Rotating before bounding: the Majorana–Hubbard model on an open chain of six sites

The γᵢ are Hermitian, with γᵢγⱼ + γⱼγᵢ = 2δᵢⱼ, and act on 8 states, of both fermion parities. A string is a Hermitian product such as iγ₁γ₂, and squares to 1. Enclose the lowest eigenvalue E₀ of
  (a) H = 3iγ₁γ₂ − iγ₂γ₃ + iγ₃γ₄ − iγ₄γ₅ + 3iγ₅γ₆ + 3γ₁γ₂γ₃γ₄ + 3γ₂γ₃γ₄γ₅ + 3γ₃γ₄γ₅γ₆
  (b) H = iγ₁γ₂ + 2iγ₂γ₃ + 2iγ₃γ₄ + 2iγ₄γ₅ + iγ₅γ₆ + 2γ₁γ₂γ₃γ₄ + 3γ₂γ₃γ₄γ₅ + 2γ₃γ₄γ₅γ₆

Bounds, including intermediate ones, are rounded outwards (lower ones down, upper ones up). Percentages come from the rounded numbers as printed.

(a) A sum Σ aP of mutually anticommuting strings squares to Σ a², so it is at least −√(Σ a²). Splitting the terms into such groups,
  −iγ₂γ₃ + 3γ₃γ₄γ₅γ₆ ≥ −√(1 + 9) = −√10
  3γ₁γ₂γ₃γ₄ − iγ₄γ₅ ≥ −√(9 + 1) = −√10
  3γ₂γ₃γ₄γ₅ + 3iγ₅γ₆ ≥ −√(9 + 9) = −3√2
  3iγ₁γ₂ + iγ₃γ₄ ≥ −4 (term by term)
and E₀ ≥ −4 − 3√2 − 2√10 ≥ −14.5672.

A unitary U = exp(iθG/2) keeps the spectrum but changes this bound, so G and θ can be chosen to improve it. A string P that anticommutes with G becomes U†PU = cP + i·sPG, where c = cos θ and s = sin θ. G = γ₁γ₃γ₄γ₅ with c = 0.6, s = −0.8 sends
  3iγ₁γ₂ → (9i/5)γ₁γ₂ − 2.4γ₂γ₃γ₄γ₅, −iγ₂γ₃ → −(3i/5)γ₂γ₃ − 0.8γ₁γ₂γ₄γ₅, 3iγ₅γ₆ → (9i/5)γ₅γ₆ − 2.4γ₁γ₃γ₄γ₆, 3γ₁γ₂γ₃γ₄ → 1.8γ₁γ₂γ₃γ₄ − (12i/5)γ₂γ₅, 3γ₂γ₃γ₄γ₅ → 1.8γ₂γ₃γ₄γ₅ + (12i/5)γ₁γ₂, 3γ₃γ₄γ₅γ₆ → 1.8γ₃γ₄γ₅γ₆ − (12i/5)γ₁γ₆
and gives H′ = (21i/5)γ₁γ₂ − 0.6γ₂γ₃γ₄γ₅ − (3i/5)γ₂γ₃ − 0.8γ₁γ₂γ₄γ₅ + iγ₃γ₄ − iγ₄γ₅ + (9i/5)γ₅γ₆ − 2.4γ₁γ₃γ₄γ₆ + 1.8γ₁γ₂γ₃γ₄ − (12i/5)γ₂γ₅ + 1.8γ₃γ₄γ₅γ₆ − (12i/5)γ₁γ₆.

Grouping again,
  (21i/5)γ₁γ₂ − (3i/5)γ₂γ₃ − (12i/5)γ₂γ₅ ≥ −4.875
  iγ₃γ₄ ≥ −1
  1.8γ₁γ₂γ₃γ₄ − iγ₄γ₅ − 2.4γ₁γ₃γ₄γ₆ ≥ −3.163
  −0.8γ₁γ₂γ₄γ₅ − (12i/5)γ₁γ₆ + (9i/5)γ₅γ₆ ≥ −3.105
  −0.6γ₂γ₃γ₄γ₅ + 1.8γ₃γ₄γ₅γ₆ ≥ −1.898
so E₀ ≥ −14.041.

For an upper bound, use the original H and start from the state with iγ₁γ₂ = iγ₃γ₄ = iγ₅γ₆ = −1. Apply U in turn for
  G = γ₂γ₃γ₄γ₆, c₁ = 40/41, s₁ = 9/41
  G = iγ₃γ₅, c₂ = 40/41, s₂ = 9/41
  G = iγ₁γ₃, c₃ = 40/41, s₃ = 9/41
Only products of the fixed strings have nonzero means in the starting state, so ⟨iγ₁γ₂⟩ = ⟨γ₃γ₄γ₅γ₆⟩ = −c₁c₃ + s₁s₂s₃ = −64871/68921, ⟨iγ₂γ₃⟩ = s₁s₂c₃ + c₁s₃ = 18000/68921, ⟨iγ₃γ₄⟩ = −c₂c₃ = −1600/1681, ⟨iγ₄γ₅⟩ = s₂ = 9/41, ⟨iγ₅γ₆⟩ = ⟨γ₁γ₂γ₃γ₄⟩ = −c₁c₂ = −1600/1681, ⟨γ₂γ₃γ₄γ₅⟩ = −s₁c₃ − c₁s₂s₃ = −18000/68921. This gives ⟨H⟩ = 3·(−64871/68921) − 18000/68921 − 1600/1681 − 9/41 + 3·(−1600/1681) + 3·(−1600/1681) + 3·(−18000/68921) + 3·(−64871/68921) ≤ −13.5743.

Hence −14.041 ≤ E₀ ≤ −13.5743, a gap of 3.4% of the trial energy's depth below the spectrum's mean (at 0). Numerically (uncertified) E₀ ≈ −13.5850, so the lower bound has 98% of the slack.

(b) Grouping the terms,
  2iγ₂γ₃ + 2iγ₃γ₄ ≥ −√(4 + 4) = −2√2
  2γ₁γ₂γ₃γ₄ + 2iγ₄γ₅ ≥ −√(4 + 4) = −2√2
  3γ₂γ₃γ₄γ₅ + 2γ₃γ₄γ₅γ₆ ≥ −√(9 + 4) = −√13
  iγ₁γ₂ + iγ₅γ₆ ≥ −2 (term by term)
and E₀ ≥ −2 − 4√2 − √13 ≥ −11.2625.

G = iγ₁γ₅ with c = 0.6, s = −0.8 sends
  iγ₁γ₂ → (3i/5)γ₁γ₂ − (4i/5)γ₂γ₅, 2iγ₄γ₅ → (6i/5)γ₄γ₅ + (8i/5)γ₁γ₄, iγ₅γ₆ → (3i/5)γ₅γ₆ − (4i/5)γ₁γ₆, 2γ₁γ₂γ₃γ₄ → 1.2γ₁γ₂γ₃γ₄ − 1.6γ₂γ₃γ₄γ₅, 3γ₂γ₃γ₄γ₅ → 1.8γ₂γ₃γ₄γ₅ + 2.4γ₁γ₂γ₃γ₄, 2γ₃γ₄γ₅γ₆ → 1.2γ₃γ₄γ₅γ₆ − 1.6γ₁γ₃γ₄γ₆
and gives H′ = (3i/5)γ₁γ₂ − (4i/5)γ₂γ₅ + 2iγ₂γ₃ + 2iγ₃γ₄ + (6i/5)γ₄γ₅ + (8i/5)γ₁γ₄ + (3i/5)γ₅γ₆ − (4i/5)γ₁γ₆ + 3.6γ₁γ₂γ₃γ₄ + 0.2γ₂γ₃γ₄γ₅ + 1.2γ₃γ₄γ₅γ₆ − 1.6γ₁γ₃γ₄γ₆.
G = iγ₂γ₆ with c = 0.96, s = 0.28 sends
  (3i/5)γ₁γ₂ → (72i/125)γ₁γ₂ − (21i/125)γ₁γ₆, −(4i/5)γ₂γ₅ → −(96i/125)γ₂γ₅ − (28i/125)γ₅γ₆, 2iγ₂γ₃ → (48i/25)γ₂γ₃ + (14i/25)γ₃γ₆, (3i/5)γ₅γ₆ → (72i/125)γ₅γ₆ − (21i/125)γ₂γ₅, −(4i/5)γ₁γ₆ → −(96i/125)γ₁γ₆ − (28i/125)γ₁γ₂, 3.6γ₁γ₂γ₃γ₄ → 3.456γ₁γ₂γ₃γ₄ − 1.008γ₁γ₃γ₄γ₆, 0.2γ₂γ₃γ₄γ₅ → 0.192γ₂γ₃γ₄γ₅ + 0.056γ₃γ₄γ₅γ₆, 1.2γ₃γ₄γ₅γ₆ → 1.152γ₃γ₄γ₅γ₆ − 0.336γ₂γ₃γ₄γ₅, −1.6γ₁γ₃γ₄γ₆ → −1.536γ₁γ₃γ₄γ₆ − 0.448γ₁γ₂γ₃γ₄
and gives H″ = (44i/125)γ₁γ₂ − (117i/125)γ₁γ₆ − (117i/125)γ₂γ₅ + (44i/125)γ₅γ₆ + (48i/25)γ₂γ₃ + (14i/25)γ₃γ₆ + 2iγ₃γ₄ + (6i/5)γ₄γ₅ + (8i/5)γ₁γ₄ + 3.008γ₁γ₂γ₃γ₄ − 2.544γ₁γ₃γ₄γ₆ − 0.144γ₂γ₃γ₄γ₅ + 1.208γ₃γ₄γ₅γ₆.

Grouping again,
  (44i/125)γ₁γ₂ − (117i/125)γ₂γ₅ ≥ −1
  (48i/25)γ₂γ₃ + 2iγ₃γ₄ + (14i/25)γ₃γ₆ ≥ −2.829
  (8i/5)γ₁γ₄ − (117i/125)γ₁γ₆ + 1.208γ₃γ₄γ₅γ₆ ≥ −2.213
  3.008γ₁γ₂γ₃γ₄ + (6i/5)γ₄γ₅ − 2.544γ₁γ₃γ₄γ₆ ≥ −4.119
  −0.144γ₂γ₃γ₄γ₅ + (44i/125)γ₅γ₆ ≥ −0.381
so E₀ ≥ −10.542.

For an upper bound, use the original H and start from the state with iγ₁γ₂ = iγ₃γ₄ = iγ₅γ₆ = −1. Apply U in turn for
  G = γ₁γ₃γ₄γ₅, c₁ = 15/17, s₁ = −8/17
  G = iγ₃γ₅, c₂ = 15/17, s₂ = −8/17
  G = iγ₁γ₃, c₃ = 12/13, s₃ = −5/13
Then ⟨iγ₁γ₂⟩ = ⟨γ₃γ₄γ₅γ₆⟩ = −c₁c₃ − s₁s₂s₃ = −2740/3757, ⟨iγ₂γ₃⟩ = −s₁s₂c₃ + c₁s₃ = −2043/3757, ⟨iγ₃γ₄⟩ = −c₂c₃ = −180/221, ⟨iγ₄γ₅⟩ = s₂ = −8/17, ⟨iγ₅γ₆⟩ = ⟨γ₁γ₂γ₃γ₄⟩ = −c₁c₂ = −225/289, ⟨γ₂γ₃γ₄γ₅⟩ = s₁c₃ − c₁s₂s₃ = −2232/3757. This gives ⟨H⟩ = −2740/3757 + 2·(−2043/3757) + 2·(−180/221) + 2·(−8/17) − 225/289 + 2·(−225/289) + 3·(−2232/3757) + 2·(−2740/3757) ≤ −9.9635.

Hence −10.542 ≤ E₀ ≤ −9.9635, a gap of 5.8% of the trial energy's depth below the spectrum's mean (at 0). Numerically E₀ ≈ −10.0338, so the lower bound has 88% of the slack.